Bose–Hubbard model on the four-dimensional hypercubic lattice at filling 1/4

Each site of the infinite four-dimensional hypercubic lattice holds any number of bosons, n = b†b. A site has 8 neighbours.
H = −Σ_⟨ij⟩ K_ij + Σ u_i, with K_ij = b_i†b_j + h.c. and u = 30n(n − 1).
Bound e, the lowest energy per site at mean density ⟨n⟩ = 1/4.

Bounds and percentage ranges are rounded outwards (lower ends down, upper ends up). Gaps and other percentages come from the printed numbers.

Anderson's bound writes H as a sum of overlapping cluster Hamiltonians h, each at least its lowest level. A chemical potential handles the density: replacing u by v = u + 8n shifts e by 2. Each h conserves N = Σ n, so small N can be diagonalized (levels at or near the minimum are rounded down, to certified floors). For the tail of large N, h is bounded by a sum of one-site floors, since ±K_ij ≤ n_i + n_j.
A bond has h = −K₁₂ + (1/8)(v₁ + v₂). On |1, 1⟩, |2, 0⟩ (symmetrized) it is [2, −2; −2, 19/2]. For N = 0…2 the lowest levels are 0, −0.0001, 1.5. For whole n the floor is 3.75n² − 3.75n ≥ 0 on each end, so h ≥ 0 for all N. So e ≥ −2 + 4 × (−0.0001) ≥ −2.001.

For the star of bonds around a site, let h be 0.51u + 2.75n at the centre, plus the mean of 0.49u + 2.16n − 4K over its 8 neighbours. For N = 0…5 the lowest levels are 0, −0.371, −0.5144, −0.5143, −0.398, −0.175, and none is below 0.159 from there to N = 9. For whole n the floor is 15.3n² − 16.55n ≥ 3n − 4.25 on the centre and 1.8375n² − 2.0675n ≥ 3n − 3.23 on each of 8 tips, so h ≥ 3N − 30.09, which is at least −0.09 from N = 10 on. The stars add up to H with u replaced by u + 4.91n, so e ≥ −1.2275 − 0.5144 ≥ −1.742.

Trial states bound e from above. The best Gutzwiller product of one-site states that was found has probabilities P(0), P(1), … ≈ 0.751, 0.248, 0.001, <0.001, … with |⟨b⟩| = 0.46. From its unrounded amplitudes, on-site energy 0.0784 and hopping −1.6678 give e ≤ −1.589. Products of clusters of 2 sites, holding 1/8 of the bonds, give −1.592. Those of 4 sites, holding 1/4 of the bonds, give −1.596.

In the table, a cluster's bonds first have equal weights within a class, each with its share of its ends. Then each u, n and bond gets its own weight. The chemical potential is optimized for every entry. Sectors up to the listed N are certified one by one, on symmetric states, which hold the lowest level by Perron–Frobenius. Gaps from the reweighted bounds to −1.596 are relative to T = 1.67, the size of the hopping energy in the cluster product.
clusters | sites | N ≤ | states in the largest sector | e ≥ (equal) | e ≥ (reweighted) | gap | seconds
bonds | 2 | 24 | 13 | −2.001 | −2.001 | 24% | 0.08
4-rings | 4 | 5 | 10 | −2.001 | −2.001 | 24% | 0.05
stars | 9 | 9 | 96 | −1.752 | −1.742 | 8.7% | 0.1

Once averaged over the lattice's symmetries, a state has the same ⟨n⟩, ⟨u⟩ and ⟨K⟩ throughout each class, and reweighting exploits that. The optimum of the equally weighted stars has these uncertified averages:
part | averages | its best share of the class's u or K
α: 1 site of degree 8 | ⟨n⟩ = 0.28, ⟨u⟩ = 0.055 | 0.50
β: 8 sites of degree 1 | ⟨n⟩ = 0.22, ⟨u⟩ = 0.044 | 0.50
8 bonds α–β | ⟨K⟩ = 0.45 | 1.00
After reweighting, ⟨u⟩ = 0.053 to 0.056 on sites and ⟨K⟩ = 0.45 on bonds. Leaving the weights of n or of u unoptimized gives −1.752 or −1.742. With all weights free, also making equivalent sites agree on every P(n) up to n = 4 adds nothing visible. At the reweighted optimum (−1.742) the 9-site cluster has N = 2 and 3 with weights 0.75 and 0.25, and P(n) ≈ 0.751, 0.248, 0.001, <0.001, … on a site of degree 8, against 0.751, 0.248, 0.001, <0.001, … in the cluster product. Thus −1.742 ≤ e ≤ −1.596, and the Gutzwiller bound is too high by 0.41% to 9.2% of T.

With the hopping scaled by s, using reweighted stars:
s | e ≥ | Gutzwiller e ≤ | its largest |⟨b⟩|
1/4 | −0.424 | −0.381 | 0.44
1/2 | −0.856 | −0.773 | 0.45
3/4 | −1.296 | −1.176 | 0.45
5/4 | −2.194 | −2.010 | 0.46
3/2 | −2.651 | −2.438 | 0.46
2 | −3.576 | −3.315 | 0.47
As e is concave in s, the true hopping energy at s = 1 is at least (−3.576 + 1.596)/1 = −1.98 and at most (−1.596 + 0.424)/0.75 < −1.562.